Weighted clusters for a compass–Γ-type model on a six-coordinated trigonal net, K = (1, 1), Γ = 0.5

Spins 1/2 with Pauli matrices σ = (X, Y, Z) sit on an infinite six-coordinated trigonal net. Its 3D cell has six sites (A1 to A6), and A6(0,−1,1) is A6 shifted by (0,−1,1) cells. Each cell's 18 bonds form two symmetry classes:
class 1, K₁ = 1: x-bonds A1–A2, A1–A3, A2–A3, A4–A5, A4–A6, A5–A6 (making triangles)
class 2, K₂ = 1: y-bonds A1–A5, A1–A6(0,−1,1), A2–A4(0,−1,1), A2–A5(−1,0,1), A3–A4, A3–A6(−1,0,1); z-bonds A1–A5(0,−1,0), A1–A6(−1,−1,1), A2–A4(−1,−1,1), A2–A5(−1,0,0), A3–A4(0,−1,0), A3–A6(−1,0,0) (making a connected net)
H = Σ K σᵞᵢσᵞⱼ + Γ Σ (σᵅᵢσᵝⱼ + σᵝᵢσᵅⱼ) counts each bond once, with Γ = 0.5. Here γ is the bond's own axis, and α and β are the other two. Bound the ground-state energy per site, e.

Bounds are rounded outwards (lower ones down, upper ones up). Unless stated otherwise, gaps and percentages come from the printed numbers.

Let k₁, k₂ be the means of ⟨σᵞσᵞ⟩ over each class and g₁, g₂ those of ⟨σᵅσᵝ + σᵝσᵅ⟩ over each class. Then e = k₁ + 2k₂ + 0.5 g₁ + g₂. A symmetry that permutes the bonds' axes permutes X, Y and Z with them, by a rotation that includes time reversal if the permutation is odd. One bond is diagonal in Bell states, with levels −1, −1, 0, 2. Term by term, e ≥ −3 × 1 = −3.0000.

Any state bounds e from above. These repeat a unit along the given cell vectors, perhaps with commuting or disjoint gates on top, so that interval arithmetic can evaluate them on the infinite lattice.
optimized unit | repeated by | e ≤
six unentangled spins | (1,0,0) (0,1,0) (0,0,1) | −1.5 + 10⁻⁶
six spins with 18 commuting gates exp(−iθSᶻSᶻ), one a bond, in local axes | (1,0,0) (0,1,0) (0,0,1) | −1.5676
one 12-site cluster | (1,0,0) (1,−1,−1) (0,1,−1) | −1.5382
one 12-site cluster joined by three 4-site gates | (1,0,0) (1,−1,−1) (0,1,−1) | −1.5582

For Anderson's cluster bound, spread one cell's total couplings, 6 for k₁, 12 for k₂, 3 for g₁ and 6 for g₂, over the matching terms in a cluster, to make an operator W. Averaged over its symmetry copies, ⟨W⟩ = 6e in the ground state, so e ≥ λ/6 for its lowest eigenvalue λ. The weights can be tuned, and other terms added with weights that cancel over equivalent places, since neither changes that average. These are five of 38 clusters tried with tuned weights, each the best trade-off of bound and simplicity in its size range, except IV, picked as a weaker contrast:
I, A1 with four of its six neighbours: A1, A2, A3, A5(0,−1,0), A6(0,−1,1)
II, a pentagon with two of its 17 neighbours: A1, A3, A4(0,−1,0), A2(1,0,−1), A5, A4, A5(0,−1,0)
III, A1 with two of its six neighbours and five further sites: A1, A2, A3, A5(−1,0,0), A6(−1,0,1), A1(−1,1,0), A6(−1,0,0), A5(−1,0,1)
IV, a pentagon with three of its 17 neighbours: A1, A3, A4(0,−1,0), A2(1,0,−1), A5, A2, A1(0,1,0), A3(0,−1,0)
V, A1 with four of its six neighbours and five further sites: A1, A2, A3, A5(−1,0,0), A6(−1,0,1), A1(−1,1,0), A5(0,−1,0), A6(0,−1,1), A6(−1,0,0), A5(−1,0,1)

The table has certified lower bounds on e, with the number of free weights in brackets. The gap is from a row's best bound to the best trial state's energy, relative to that energy's magnitude, 1.5676.
cluster | sites | bonds by class | equal weights | tuned weights | added pair terms | added four-site terms | gap | seconds
I | 5 | 3+2 | −2.1762 | −2.1336 (2) | −1.9468 (13) | none free | 24% | 0.2
II | 7 | 3+6 | −2.0104 | −1.9824 (6) | −1.9143 (36) | not run | 22% | 0.8
III | 8 | 5+6 | −1.9712 | −1.9263 (8) | −1.7819 (55) | not run | 14% | 4
IV | 8 | 3+6 | −2.0703 | −2.0159 (6) | −1.8383 (48) | not run | 17% | 4
V | 10 | 5+8 | −1.9958 | −1.9244 (10) | not run | not run | 23% | 7
On III, tuned weights close 11% of the gap from −1.9712 and added pair terms 36%.

Number the sites of III from 1 to 8. Each row's terms share its weight evenly.
for | terms | equal weight | mean in a ground state of that W | tuned weight
k₁ | 1–2, 1–3 | 2.4 | −0.154 | 2
k₁ | 2–3 | 1.2 | −0.039 | 1.3
k₁ | 4–7, 5–8 | 2.4 | −0.291 | 2.7
k₂ | 2–4, 3–5 | 4 | −0.543 | 4
k₂ | 2–8, 3–7 | 4 | −0.729 | 5.3
k₂ | 4–6, 5–6 | 4 | −0.646 | 2.7
g₁ | 1–2, 1–3 | 1.2 | −0.769 | 0.7
g₁ | 2–3 | 0.6 | −0.783 | 0.2
g₁ | 4–7, 5–8 | 1.2 | −0.330 | 2.1
g₂ | 2–4, 3–5 | 2 | −0.339 | 1.1
g₂ | 2–8, 3–7 | 2 | −0.003 | 2.8
g₂ | 4–6, 5–6 | 2 | −0.283 | 2.1
Equal weights let k₂ be −0.729 on 2–8 but −0.543 on the equivalent 2–4. Tuning gives these two terms the weights 2.7 and 2.0, and both means become −0.632 in a mixture of the tuned W's lowest states. With these rounded weights, interval Cholesky factorization proves W ≥ −11.5632, so e ≥ −1.9272. The table's −1.9263 comes from a separate certificate, with the weights tuned to seven decimals.

That optimum still tells apart operators that the lattice makes equivalent. Added terms equalize the sets (a), (b) and (c) in turn, each the best of up to four tried, using ten of the 47 further free weights.
set | added terms | mean just before its turn | weight
(a) | Y₃Z₅, Z₂Y₄ | 0.014 | −0.65
(a) | Y₃Z₇, Z₂Y₈ | 0.188 | 0.11
(a) | Y₅Z₆, Z₄Y₆ | 0.522 | 0.54
(b) | X₁Y₂, X₁Z₃ | 0.044 | 0.07
(b) | Z₁X₂, Y₁X₃ | 0.048 | 0.44
(b) | X₂Y₃, Z₂X₃ | −0.164 | −0.08
(b) | X₄Z₇, X₅Y₈ | −0.288 | −0.87
(b) | Y₄X₇, Z₅X₈ | −0.110 | 0.44
(c) | X₁Y₃, X₁Z₂ | 0.096 | 0.32
(c) | Y₁X₂, Z₁X₃ | 0.058 | 0.17
(c) | X₂Z₃, Y₂X₃ | −0.035 | −0.27
(c) | X₄Y₇, X₅Z₈ | −0.054 | 0.25
(c) | Z₄X₇, Y₅X₈ | −0.182 | −0.47
The twelve earlier weights are now 2.07, 2.21, 1.72, 5.06, 4.74, 2.2, 0.45, 1.39, 1.16, 1.87, 2.39, 1.74. With this rounding, W ≥ −11.1427, so e ≥ −1.8572, a gain of 0.07. With unrounded weights, the three steps bring 48%, 34% and 18% of the gain. The table's −1.7819 comes from a separate certificate, with all 55 free weights tuned to seven decimals.

The best lower bound is the table's entry for III with added pair terms, whose certificate isn't printed. So −1.7819 ≤ e ≤ −1.5676, which is 0.0676 to 0.2819 below the unentangled state's −1.5. Diagonalizing 12 sites with periods (1,−1,0) (0,1,1) (0,1,−1) gives an uncertified −1.5818.
uncertified mean | optimum of cluster III | best trial state | difference × coefficient in e
k₁ | −0.1581 | −0.0711 | 0.0870
k₂ | −0.6157 | −0.5281 | 0.1752
g₁ | −0.4617 | −0.8807 | −0.2095
g₂ | −0.1615 | −0.0001 | 0.1614
The last column adds up to 0.2141, which differs from cluster III's gap of 0.2143 owing to rounding.

Retuning cluster III, without added terms, at other values of Γ gives these bounds, beside its uncertified means:
Γ | e ≥ | k₁ | k₂ | g₁ | g₂
−0.1 | −1.5995 | −0.20 | −0.67 | 0.44 | 0.11
0.1 | −1.5965 | −0.20 | −0.67 | −0.44 | −0.09
0.3 | −1.7430 | −0.18 | −0.66 | −0.54 | −0.14
0.7 | −2.1514 | −0.12 | −0.58 | −0.68 | −0.28
0.9 | −2.4279 | −0.08 | −0.48 | −0.72 | −0.41
1.3 | −3.2044 | 0.06 | −0.14 | −0.78 | −0.76
Used as a trial state at another Γ, the original ground state has energy e + (g₁ + 2g₂)(Γ − 0.5), which can't be below that row's bound. Since e ≤ −1.5676, Γ = 1.3 gives g₁ + 2g₂ ≥ (−3.2044 + 1.5676)/0.8 ≥ −2.046 and Γ = −0.1 gives g₁ + 2g₂ ≤ (−1.5995 + 1.5676)/(−0.6) ≤ 0.054.